Boundary terms in a cluster bound for the spinless t–V model on the triangular necklace at n = 1/2

Spinless fermions move on an infinite one-dimensional lattice with sites A, B and C in each cell. Each cell's bonds, with the far end's cell offset in brackets, are of three types:
  α (in triangles): A–B, A–C
  β (in triangles): B–C
  γ (backbone): A–A(1)
Coordination numbers are 4 for A, and 2 for B and C.

  H = Σ_bonds [−t T_ij + V q_i q_j],

with T_ij = c†_i c_j + h.c. and q_i = n_i − ½. Here t = 1 and V = 6. There are n = 1/2 fermions per site, or 3/2 per cell, and e is the ground-state energy per site.

Take the cluster A0 B0 A1 B1 C1 A2, with sites numbered 1 to 6 in that order. Sites are named by position, so B1 is site B of cell 1. Which equalities between the means of equivalent operators raise its lower bound on e most, once the weights of H's own terms are optimized?

Bounds are rounded outwards (lower ones down, upper ones up). Gaps and percentages come from the printed numbers.

Averaging a ground state over the lattice's symmetries keeps its energy and gives equivalent terms equal means. The equivalent sites are B ~ C. So if a cluster operator h has the same total coefficient, for each type of term, as one cell of H − μ Σ q_i, then 3e = ⟨h⟩, which is at least the lowest level λ of h over all sectors of particle number. Each bound has its own best μ, and a cluster's means refer to a mixture of the lowest states of h with the right density. The cluster has the bonds α 12 34 35, β 45, γ 13 36. Equal weights give
  h = −(2/3)(T_12 + T_34 + T_35) − T_45 − 0.5(T_13 + T_36) + 4(q_1 q_2 + q_3 q_4 + q_3 q_5) + 6 q_4 q_5 + 3(q_1 q_3 + q_3 q_6) − μ[(1/3)(q_1 + q_3 + q_6) + (2/3)(q_2 + q_4 + q_5)],
and e ≥ −1.9263 at μ ≈ 0.53. The largest sector has 20 states. Some of the means that should agree are (uncertified)
  T_12 0.834, T_34 0.142, T_35 0.142;
  q_1 q_2 −0.245, q_3 q_4 −0.005, q_3 q_5 −0.005;
  T_13 0.178, T_36 0.814;
  q_1 q_3 −0.132, q_3 q_6 −0.235;
  q_1 −0.020, q_3 −0.013, q_6 0.032;
  q_2 0.020, q_4 −0.010, q_5 −0.010.
The optimized weights, at μ = 1.23, round to
  h = −2(T_34 + T_35)/2 − T_45 − 0.5 T_13 − 0.5 T_36 + 12(q_3 q_4 + q_3 q_5)/2 + 6 q_4 q_5 + 3 q_1 q_3 + 3 q_3 q_6 − 0.19 q_1 − 0.84 q_3 − 0.2 q_6 − 2.46(q_4 + q_5)/2.
With 0, 1, 2, … fermions the lowest levels are about 7.84, −2.86, −4.490, −4.490, −4.486, −4.484, 4.15. The proved minimum gives e ≥ −4.4904/3 = −1.4968. A separate certificate, not shown, has less rounded coefficients, and its own minimum over all particle numbers gives −1.4961.

Upper bounds come from trial states. Uncorrelated sites, filled at random, have energy 0. A Hartree–Fock state in a doubled cell (densities that differ by up to 0.86 on equivalent sites) gives e ≤ −1.4318. A matrix-product state of bond dimension 16 gives e ≤ −1.4346. A gap is the distance from a lower bound to −1.4346, relative to the energy 1.4346 gained over the uncorrelated sites.

If operators F and G are equivalent in the lattice, a multiple of F − G may be added to h, and the best one forces ⟨F⟩ = ⟨G⟩. For the five types of operator whose means disagree most, among simple ones on up to three orbitals, imposing just the most violated relation gives
  T_23 − T_14, with mean 0.107: e ≥ −1.4936;
  q_1 T_35 − q_3 T_12, with mean 0.069: e ≥ −1.4911;
  q_1 T_23 − q_3 T_15, with mean 0.027: e ≥ −1.4952;
  q_2 q_3 − q_1 q_5, with mean 0.014: e ≥ −1.4952;
  q_1 q_2 q_3 − q_1 q_3 q_5, with mean 0.008: e ≥ −1.4949.
Each step below makes such trials and keeps the best, reoptimizing all coefficients. An arrow is a translation, and ~ another symmetry.
step | F | G | their sites | ⟨F⟩, ⟨G⟩ before | both after | lower bound | its rise as a share of the starting gap
1 | q_1 T_35 | q_3 T_12 | A0 A1 C1 ~ A1 A0 B0 | 0.082, 0.013 | 0.057 | −1.4911 | 8.1%
2 | T_23 | T_56 | B0 A1 ~ C1 A2 | −0.045, −0.155 | −0.104 | −1.4879 | 5.2%
3 | q_6 T_34 | q_3 T_12 | A2 A1 B1 → A1 A0 B0 | 0.079, 0.061 | 0.065 | −1.4866 | 2.1%
4 | q_1 T_23 | q_3 T_56 | A0 B0 A1 ~ A1 C1 A2 | −0.026, −0.060 | −0.040 | −1.4856 | 1.6%
5 | q_3 T_14 | q_3 T_15 | A1 A0 B1 ~ A1 A0 C1 | −0.035, −0.054 | −0.045 | −1.4852 | 0.7%
6 | q_1 T_24 | q_3 T_24 | A0 B0 B1 ~ A1 B0 B1 | 0.021, −0.001 | 0.009 | −1.4850 | 0.3%
7 | q_2 q_3 | q_5 q_6 | B0 A1 ~ C1 A2 | 0.002, −0.007 | −0.002 | −1.4846 | 0.7%
8 | q_2 q_3 | q_4 q_6 | B0 A1 → B1 A2 | −0.002, −0.008 | −0.005 | −1.4843 | 0.5%
9 | q_6 T_13 | q_1 T_36 | A2 A0 A1 ~ A0 A1 A2 | 0.055, 0.046 | 0.047 | −1.4842 | 0.2%

At step 4 the largest mismatch, 0.051 between T_15 and T_46, would have gained 0.0005, against 0.0010 for the one kept.

Optimizing the weights of H's terms imposes 10 relations and gives −1.4961. Whole families add to that:
family | more relations | lower bound | share of that gap closed
+ q_k T_ij | 28 | −1.4847 | 19%
+ T_ij | 4 | −1.4912 | 8.0%
+ q_k q_i q_j | 8 | −1.4937 | 3.9%
+ q_i q_j | 4 | −1.4940 | 3.4%
+ the families on up to two orbitals together | 8 | −1.4901 | 10%
+ the families on up to three orbitals together | 44 | −1.4837 | 20%
The single families' largest mismatches at the optimized weights are q_1 T_34 0.082 against q_3 T_12 0.013; T_23 0.000 against T_14 −0.107; q_1 q_2 q_3 0.002 against q_1 q_3 q_4 −0.006; q_2 q_3 0.010 against q_1 q_4 −0.004.
The last row took 0.2 s from a warm start, and the nine chosen relations reach 96% of its gain over their starting point.

The gap 0.0491 of the best bound splits among the terms of H by the difference of their uncertified means:
term | coefficient per site | mean in the bound | in the best trial state | part of the gap
T_ij on α bonds | −2/3 | 0.15617 | 0.13585 | 0.0135
q_i q_j on α bonds | 4 | −0.00660 | −0.00498 | 0.0065
T_ij on β bonds | −1/3 | 0.97360 | 0.98006 | −0.0022
q_i q_j on β bonds | 2 | −0.23681 | −0.24003 | −0.0064
T_ij on γ bonds | −1/3 | 0.48667 | 0.32282 | 0.0546
q_i q_j on γ bonds | 2 | −0.19642 | −0.20490 | −0.0170
These approximate parts add up to 0.0490.

Result: −1.4837 ≤ e ≤ −1.4346, a gap of 3.4%. The lower bound comes from adding the families on up to three orbitals together, by a separate certificate that is not shown.